Densest packings on the Lieb lattice that avoid given separations

The infinite Lieb lattice consists of the integer points (x, y) with no odd coordinate (type A) or one (type B), with metric R² = x² + y². Each site has an occupation n = 0 or 1. Pairs fall into symmetry classes, and no two particles may form a pair of an excluded class.

class | R² | example | pairs per site
2 | 2 | (1,0) to (0,1), B–B | 4/3
3 | 4 | (0,0) to (2,0), A–A | 2/3
3′ | 4 | (−1,0) to (1,0), B–B, a site at its midpoint | 2/3
4 | 5 | (0,0) to (2,1), A–B | 8/3
5′ | 8 | (0,0) to (2,2), A–A | 2/3

Bound the greatest density θ of this hard-core gas, over all configurations, when the excluded classes are {2, 3}, {2, 3, 3′}, {2, 3, 3′, 4} or {2, 3, 3′, 4, 5′}.

An inequality that holds in every state of a small cluster can be averaged over all the cluster's symmetry images. That makes it a linear constraint on θ = ⟨n⟩ in any configuration, periodic or not. Below, a, b, c, … are the values on a cluster's sites, in order, and brackets give the classes of their pairs. In terms of the densities on each type of site, θ = (θ_A + 2θ_B)/3.

Excluding {2, 3}.
On the pair a (1,0), b (0,1) [types BB; excluded], ⟨(1−a)(1−b)⟩ = 1 − 2θ_B ≥ 0. Hence θ ≤ 2/3.
On (0,0), (2,0) [types AA; excluded], ⟨(1−a)(1−b)⟩ = 1 − 2θ_A ≥ 0. With the constraints so far, θ ≤ 1/2.
With particles only at (0,0), (1,0), (1,2), with periods (2,2), (2,−2) (6-site √2×√2 cell), θ = 1/2 is attained.

Excluding {2, 3, 3′}.
On the square a (0,−1), b (−1,0), c (1,0), d (0,1) [types BBBB; all pairs excluded], only one particle fits, so 1 − 4θ_B ≥ 0. With the constraints so far, θ ≤ 1/3.
With particles only at (0,0), (1,0), with periods (2,2), (2,−2) (6-site √2×√2 cell), θ = 1/3 is attained.

Excluding {2, 3, 3′, 4}.
On a (0,−1), b (2,−1), c (−1,0), d (0,0), e (1,0), f (2,0), g (3,0), k (0,1), l (2,1), m (−1,2), o (0,2), p (1,2), r (2,2), s (0,3) [types BBBABABBBBABAB], add these lines, whose means follow the arrows:
  −(f + o + r) → −3θ_A
  −(l + p) − 2(e + k) → −6θ_B
  ef + ko − (ad + cd) → 0, in a further class 1, with R² = 1
  ep + kl − (ab + cm) → 0, in a further class 3″, with R² = 4
  ap + cl − (ag + cs) → 0, in a further class 7, with R² = 10
Over 159 allowed states the least sum is −2, so 2 − 3θ_A − 6θ_B ≥ 0. With the constraints so far, θ ≤ 2/9.
With particles only at (0,0), (1,0), (0,3), (2,3), with periods (4,0), (2,6) (18-site cell), θ = 2/9 is attained.

Excluding {2, 3, 3′, 4, 5′}. The bound θ ≤ 2/9 still holds.
With the same packing, θ = 2/9 is attained.

excluded classes | sites in the largest cluster that the bound uses | upper bound | packing's density | gap relative to that density
{2, 3} | 2 | 1/2 | 1/2 | 0
{2, 3, 3′} | 4 | 1/3 | 1/3 | 0
{2, 3, 3′, 4} | 14 | 2/9 | 2/9 | 0
{2, 3, 3′, 4, 5′} | 14 | 2/9 | 2/9 | 0